Exactly solvable pieces for the SU(3) Heisenberg model on the tetragonal lattice, J = (1, 1/3)

SU(3) spins, each with three colours, sit on the infinite tetragonal lattice (square layers in a simple stack). Its 3D cell has one site (A), and A(1,0,0) is A shifted by (1,0,0) cells. Each cell's three bonds form two symmetry classes:
class 1, J₁ = 1: A–A(1,0,0), A–A(0,1,0) (in a layer, making sheets)
class 2, J₂ = 1/3: A–A(0,0,1) (between layers, making chains)
H = Σ J Pᵢⱼ counts each bond once, and Pᵢⱼ swaps two sites' colours. Bound the ground-state energy per site, e.

Decimal bounds are rounded outwards (lower ones down, upper ones up). Gaps and percentages come from the printed numbers.

Let pₖ be the mean of ⟨P⟩ over class k. The classes have 2 and 1 bonds per site, so e = 2p₁ + (1/3)p₂. An operator inequality on a small piece, averaged over its symmetry copies, constrains p₁ and p₂ in any state. Minimizing e under such constraints gives a lower bound. A piece's sites are numbered as listed. The sum C of all swaps within a set equals Σ (column − row) over the boxes of its Young diagram, which has at most three rows, and subsets' diagrams combine by the Littlewood–Richardson rule. Diagrams are given by row lengths, in the order of the C terms.

Single bonds allow −1 ≤ p₁, p₂ ≤ 1, so e ≥ −7/3, with the optimum p = (−1, −1).

Stars.
(a) On the four-arm star {A, A(1,0,0), A(−1,0,0), A(0,1,0), A(0,−1,0)}, P₁₂+P₁₃+P₁₄+P₁₅ = C(1…5) − C(2…5) has minimum −2, at [2,2,1] [2,2] (C = −2, 0) and [3,1,1] [3,1] (C = 0, 2), and next −1, at [4,1] [4] (C = 5, 6). Its four bonds of class 1 give 4p₁ ≥ −2, which the last optimum's −4 violates.
(b) On the six-arm star {A, A(1,0,0), A(−1,0,0), A(0,1,0), A(0,−1,0), A(0,0,1), A(0,0,−1)}, P₁₂+P₁₃+P₁₄+P₁₅+P₁₆+P₁₇ = C(1…7) − C(2…7) has minimum −2, at [3,3,1] [3,3] (C = 1, 3), [4,2,1] [4,2] (C = 3, 5) and [5,1,1] [5,1] (C = 7, 9), and next −1. Its bonds 1–2, 1–3, 1–4, 1–5 (class 1) and 1–6, 1–7 (class 2) give 4p₁ + 2p₂ ≥ −2, which the last optimum's −6 violates.
By (a) and (b), e = (1/3)(4p₁) + (1/6)(4p₁ + 2p₂) ≥ −2/3 − 1/3 = −1, now at p = (−1/2, 0).

Complete multipartite pieces.
(c) On the square {A, A(1,1,0), A(1,0,0), A(0,1,0)} (opposite corners first), P₁₃+P₁₄+P₂₃+P₂₄ = C(1…4) − C(3,4) − C(1,2) has minimum −2, at [2,1,1] [2] [1,1] (C = −2, 1, −1) and [2,2] [2] [2] (C = 0, 1, 1), up to swapping like groups of sites, and next 0, for example at [2,1,1] [1,1] [1,1] (C = −2, −1, −1). Its four bonds of class 1 give 4p₁ ≥ −2, which the last optimum's −2 just meets.
They gain nothing, as p = (−1/2, 0) still satisfies both inequalities kept for these pieces. The other is 2p₁ + 2p₂ ≥ −2, from equal weights on the square {A, A(1,0,1), A(1,0,0), A(0,0,1)} (opposite corners first).

Trial states give upper bounds.
A group of n sites, antisymmetrized in n colours, has P = −1 inside. Between groups of n and m sites with s colours in common, ⟨P⟩ = s/(nm).
Colour {A, A(0,1,0)} with 1,2 and {A(0,0,1)} with 3, and repeat by (1,1,−1), (1,0,1) and (0,1,1). Then p₁ = (−1 + 4 × 0 + 1/2)/6 = −1/12 and p₂ = (2 × 0 + 1/2)/3 = 1/6, so e ≤ −1/9 < −0.1111.
Colour {A, A(0,1,0), A(0,−1,0)} with 1,2,3, and repeat by (1,1,−1), (1,0,1) and (0,1,1). Then p₁ = (2 × (−1) + 4 × 1/3)/6 = −1/9 and p₂ = 1/3, so e ≤ −1/9 < −0.1111.
Random colours have e = 7/9, and the first state gains 8/9 on that.

Each row keeps the pieces above it, except in the last column. Gaps run from the exact fractions above to the −1/9 of the first state, relative to that gain.
pieces added | inequalities kept for these pieces (the strongest for each left side) | e ≥ | gap | e ≥ from these and single bonds
single bonds | 4 | −2.3334 | 250% | −2.3334
stars | 6 | −1.0000 | 100% | −1.0000
complete multipartite pieces | 2 | −1.0000 | 100% | −1.1667
The last column also rests on:
  for complete multipartite pieces, e = (5/12)(4p₁) + (1/6)(2p₁ + 2p₂) ≥ −5/6 − 1/3 = −7/6
Of the inequalities kept in all rows together, four aren't printed above, as no bound in the table needs them.

So −1.0000 ≤ e ≤ −0.1111. The first state leaves slack 5/3 in (a) and 2 in (b). Multiplied by 1/3 and 1/6, that is 62.5% and 37.5% of the gap of 8/9. With e ≤ −1/9, single bonds and the lettered inequalities force −0.500 ≤ p₁ ≤ 0.112.

Varying J₂ alone needs no new inequality. The bound is then a broken line:
J₂ | optimal p | e ≥
0 to 1 | (−1/2, 0) | −1
1 to 2 | (0, −1) | −J₂